A one-dimensional mixture of four Bose gases and one Fermi gas with contact repulsion

Spinless particles fill an infinite line, with ħ = 1, total density 1 and pair potentials λc δ(x − x′). We bound the ground-state energy per particle, E, at λ = 0.05, 0.2, 0.5 and 10.

Species | Density | Mass | c with A | c with B | c with C | c with D | c with E
A (boson) | 0.3 | 1 | 5 | 3 | 3 | 3 | 3
B (boson) | 0.2 | 1 | 3 | 8 | 3 | 1 | 3
C (boson) | 0.1 | 1 | 3 | 3 | 5 | 4 | 0
D (boson) | 0.3 | 1 | 3 | 1 | 4 | 8 | 3
E (fermion) | 0.1 | 1 | 3 | 3 | 0 | 3 | –

Bounds on E and e(γ) are rounded outwards (lower ones down, upper ones up). Gaps come from the printed numbers.

A Lieb–Liniger gas of density n, inverse mass μ and coupling g has the energy density μn³e(γ)/2, with γ = g/(μn). Here e rises from γ at weak coupling to π²/3, and is enclosed from its integral equation, at the unrounded γ. The lowest state of any symmetry is bosonic, so this is a lower bound for any set of species that share μ and g. Split H into such pieces, where the μ's of those that hold a species add to at most its 1/mass, and the g's of those that hold a pair to at most its λc. The pieces' energies add to a lower bound. Like fermions never meet, so their coupling counts as ∞.

λ | Piece | n | μ | g | γ | e(γ) ≥ | Energy
0.05 | ABCD | 0.9 | 0.2 | 0.05 | 0.278 | 0.2206 | 0.01608
0.05 | ABC | 0.6 | 0.24 | 0.05 | 0.347 | 0.2681 | 0.00695
0.05 | ABE | 0.6 | 0.2 | 0.05 | 0.417 | 0.3136 | 0.00677
0.05 | ACD | 0.7 | 0.2 | 0.05 | 0.357 | 0.2747 | 0.00942
0.05 | ADE | 0.7 | 0.16 | 0.05 | 0.446 | 0.3326 | 0.00913
0.05 | BE | 0.3 | 0.17 | 0.1 | 1.96 | 1.036 | 0.00238
0.05 | CD | 0.4 | 0.2 | 0.1 | 1.25 | 0.7557 | 0.00484
0.05 | DE | 0.4 | 0.17 | 0.1 | 1.47 | 0.8502 | 0.00463
0.05 | B | 0.2 | 0.19 | 0.15 | 3.95 | 1.573 | 0.00120
0.05 | D | 0.3 | 0.07 | 0.05 | 2.38 | 1.175 | 0.00111
0.05 | E | 0.1 | 0.3 | ∞ | ∞ | 3.289 | 0.00049
So E ≥ 0.0630. Unused coupling: AE 0.05, BC 0.05.
0.2 | ABCD | 0.9 | 0.22 | 0.2 | 1.01 | 0.6440 | 0.0516
0.2 | ABE | 0.6 | 0.42 | 0.4 | 1.59 | 0.8973 | 0.0407
0.2 | ACD | 0.7 | 0.36 | 0.4 | 1.59 | 0.8973 | 0.0554
0.2 | BC | 0.3 | 0.15 | 0.2 | 4.44 | 1.671 | 0.0034
0.2 | BE | 0.3 | 0.13 | 0.2 | 5.13 | 1.789 | 0.0031
0.2 | CD | 0.4 | 0.1 | 0.2 | 5.00 | 1.768 | 0.0057
0.2 | DE | 0.4 | 0.28 | 0.6 | 5.36 | 1.825 | 0.0164
0.2 | B | 0.2 | 0.08 | 0.6 | 37.5 | 2.966 | 0.0009
0.2 | D | 0.3 | 0.04 | 0.2 | 16.7 | 2.630 | 0.0014
0.2 | E | 0.1 | 0.17 | ∞ | ∞ | 3.289 | 0.0003
So E ≥ 0.178. Unused coupling: AE 0.2, BC 0.2.
0.5 | ABCD | 0.9 | 0.26 | 0.5 | 2.14 | 1.096 | 0.1039
0.5 | ABE | 0.6 | 0.39 | 1 | 4.27 | 1.638 | 0.0690
0.5 | ACD | 0.7 | 0.35 | 1 | 4.08 | 1.601 | 0.0961
0.5 | BC | 0.3 | 0.19 | 0.5 | 8.77 | 2.215 | 0.0057
0.5 | BE | 0.3 | 0.16 | 0.5 | 10.4 | 2.339 | 0.0051
0.5 | CD | 0.4 | 0.097 | 0.5 | 12.9 | 2.480 | 0.0077
0.5 | DE | 0.4 | 0.29 | 1.5 | 12.9 | 2.482 | 0.0230
0.5 | D | 0.3 | 0.003 | 0.5 | 556 | 3.266 | 0.0001
0.5 | E | 0.1 | 0.16 | ∞ | ∞ | 3.289 | 0.0003
So E ≥ 0.310. Unused coupling: AE 0.5, BB 1.5, BC 0.5.
10 | ABCD | 0.9 | 0.96 | 9.6 | 11.1 | 2.383 | 0.8339
10 | ABDE | 0.9 | 0.04 | 0.4 | 11.1 | 2.383 | 0.0347
10 | C | 0.1 | 0.04 | 40.4 | 10100 | 3.288 | 0.0001
10 | E | 0.1 | 0.96 | ∞ | ∞ | 3.289 | 0.0016
So E ≥ 0.870. Unused coupling: AA 40, AB 20, AC 20.4, AD 20, AE 29.6, BB 70, BC 20.4, BE 29.6, CD 30.4, DD 70, DE 29.6.

From above, a group of species shares one Lieb–Liniger wavefunction, with μ averaged over its particles and g over its pairs. Groups that overlap are independent, and add the mean field λc n n′ for each two of their species. Separate domains divide the line; n is then the density inside one, and its energy is weighted by its share.

λ | Group | Domain (share) | n | μ | g | γ | e(γ) ≤ | Energy
0.05 | A | 1 (1) | 0.3 | 1 | 0.25 | 0.833 | 0.5548 | 0.00749
0.05 | B | 1 (1) | 0.2 | 1 | 0.4 | 2.00 | 1.051 | 0.00420
0.05 | CD | 1 (1) | 0.4 | 1 | 0.315625 | 0.789 | 0.5314 | 0.01700
0.05 | E | 1 (1) | 0.1 | 1 | ∞ | ∞ | 3.290 | 0.00165
Mean field adds 0.04500, so E ≤ 0.0754.
0.2 | AC | 1 (0.5) | 0.8 | 1 | 0.85 | 1.06 | 0.6695 | 0.0857
0.2 | E | 1 (0.5) | 0.2 | 1 | ∞ | ∞ | 3.290 | 0.0066
0.2 | B | 2 (0.5) | 0.4 | 1 | 1.6 | 4.00 | 1.585 | 0.0254
0.2 | D | 2 (0.5) | 0.6 | 1 | 1.6 | 2.67 | 1.261 | 0.0681
Mean field adds 0.0600, so E ≤ 0.246.
0.5 | A | 1 (0.33) | 10/11 | 1 | 2.5 | 2.75 | 1.285 | 0.1593
0.5 | B | 2 (0.48) | 5/12 | 1 | 4 | 9.60 | 2.282 | 0.0396
0.5 | D | 2 (0.48) | 0.625 | 1 | 4 | 6.40 | 1.972 | 0.1155
0.5 | C | 3 (0.19) | 10/19 | 1 | 2.5 | 4.75 | 1.727 | 0.0239
0.5 | E | 3 (0.19) | 10/19 | 1 | ∞ | ∞ | 3.290 | 0.0456
Mean field adds 0.0625, so E ≤ 0.447.
10 | ABD | 1 (0.86) | 40/43 | 1 | 1255/32 | 42.2 | 3.000 | 1.0384
10 | C | 2 (0.14) | 5/7 | 1 | 50 | 70.0 | 3.110 | 0.0793
10 | E | 2 (0.14) | 5/7 | 1 | ∞ | ∞ | 3.290 | 0.0839
So E ≤ 1.202.

Method | λ = 0.05 | λ = 0.2 | λ = 0.5 | λ = 10
E ≥, pieces of one species (0.04 s per λ) | 0.0246 | 0.055 | 0.077 | 0.103
E ≥, pieces of up to two species (0.2 s) | 0.0498 | 0.130 | 0.208 | 0.374
E ≥, pieces of up to three species (0.3 s) | 0.0607 | 0.169 | 0.288 | 0.655
E ≥, pieces of up to four species (0.3 s) | 0.0630 | 0.178 | 0.310 | 0.870
E ≥, pieces of up to five species (0.3 s) | 0.0630 | 0.178 | 0.310 | 0.870
E ≤, all independent | 0.0757 | 0.260 | 0.588 | 10.304
E ≤, one group | 1.6450 | 1.645 | 1.645 | 1.645
E ≤, all apart | 0.1670 | 0.445 | 0.760 | 1.556
E ≤, best grouping | 0.0754 | 0.246 | 0.447 | 1.202
best gap/upper bound | 16% | 28% | 31% | 28%